Energy bounds for the spin-1 Heisenberg chain with copper-mean bonds

An infinite chain has spins Sₙ of length 1 (ħ = 1). A bond of type A adds Sₙ·Sₙ₊₁ to H, and one of type B adds −Sₙ·Sₙ₊₁. The letters are those of the infinite word that A → ABB, B → A generates. Bound the ground-state energy per site, e.

Bounds are rounded outwards (lower ones down, upper ones up). Gaps come from the printed bounds.

The word begins ABBAAABBABBABBAAABBAAABB. The letter counts transform by [[1, 1], [2, 0]], with leading eigenvalue 2, so A and B have frequencies 1/2 and 1/2. Counting longer words in the substituted ones gives theirs likewise. Share each term equally among the windows of three spins that hold it. H is the sum of the windows' operators, so e is at least the mean of their lowest levels.

bonds | frequency | operator | lowest level
AA | 1/4 | 0.5 S₁·S₂ + 0.5 S₂·S₃ | −1.5
AB | 1/4 | 0.5 S₁·S₂ − 0.5 S₂·S₃ | −√7/2 ≈ −1.3229
BA | 1/4 | −0.5 S₁·S₂ + 0.5 S₂·S₃ | −√7/2 ≈ −1.3229
BB | 1/4 | −0.5 S₁·S₂ − 0.5 S₂·S₃ | −1

So e ≥ −1.2865.

On four spins equal shares give −1.2659. Shares may depend on the word, if they still add up along the chain. These optimized and rounded ones do better:

bonds | frequency | operator | lowest level
AAA | 1/8 | 0.25 S₁·S₂ + 0.5 S₂·S₃ + 0.25 S₃·S₄ | −1.5
AAB | 1/8 | 0.25 S₁·S₂ + 0.75 S₂·S₃ − S₃·S₄ | −2.4285
ABB | 1/4 | 0 | 0
BAA | 1/8 | −S₁·S₂ + 0.75 S₂·S₃ + 0.25 S₃·S₄ | −2.4285
BAB | 1/8 | −S₁·S₂ + S₂·S₃ − S₃·S₄ | −3.5849
BBA | 1/4 | 0 | 0

So e ≥ −1.2428.

On five spins equal shares give −1.2492. These optimized and rounded ones do better:

bonds | frequency | operator | lowest level
AAAB | 1/8 | 0.2 S₁·S₂ + 0.5 S₂·S₃ + 0.8 S₃·S₄ − 0.9 S₄·S₅ | −3.0268
AABB | 1/8 | −0.1 S₄·S₅ | −0.1
ABBA | 1/4 | 0 | 0
BAAA | 1/8 | −0.9 S₁·S₂ + 0.8 S₂·S₃ + 0.5 S₃·S₄ + 0.2 S₄·S₅ | −3.0268
BABB | 1/8 | −0.4 S₁·S₂ + 0.5 S₂·S₃ − 0.5 S₃·S₄ − 0.1 S₄·S₅ | −1.7670
BBAA | 1/8 | −0.1 S₁·S₂ | −0.1
BBAB | 1/8 | −0.1 S₁·S₂ − 0.5 S₂·S₃ + 0.5 S₃·S₄ − 0.4 S₄·S₅ | −1.7670

So e ≥ −1.2235.

From above, cut the chain into blocks in symmetrized ground states, so that cut bonds average to zero. For example, open blocks have ground energies −2.000 for A, −1.000 for B, −4.646 for AAA, −3.871 for AAB, −3.602 for ABB and −3.585 for BAB. Optimized cuts give e ≤ −0.74999 for blocks of up to 2 spins, −0.990 for 4, −1.066 for 6, −1.100 for 8 and −1.120 for 10. With up to six, the main blocks are BAAAB (38% of the spins), AAA (25%) and ABBAB (19%). After 10 substitutions A and B become blocks of 1365 and 683 spins that tile the chain with the frequencies of A and B. On them, matrix-product states of bond dimension 16 have energies of at most −1636.58 and −818.34, so the mean energy over the mean length gives e ≤ −1.198.

In the optimized lower bounds below, each window may pass to the next any operator on their common spins, which can beat the shares printed above. A gap is the distance to −1.198, as a fraction of |e| ≈ 1.198.

spins | words | equal shares | gap | optimized | gap | time
3 | 4 | −1.2865 | 7.4% | −1.2865 | 7.4% | 0.1 s
4 | 6 | −1.2659 | 5.7% | −1.240 | 3.5% | 0.3 s
5 | 7 | −1.2492 | 4.3% | −1.221 | 1.9% | 0.9 s
6 | 8 | −1.2424 | 3.7% | −1.219 | 1.8% | 6 s

Hence −1.219 ≤ e ≤ −1.198. The lower bound comes from the optimized windows of six spins in this table, by a separate certificate that is not printed.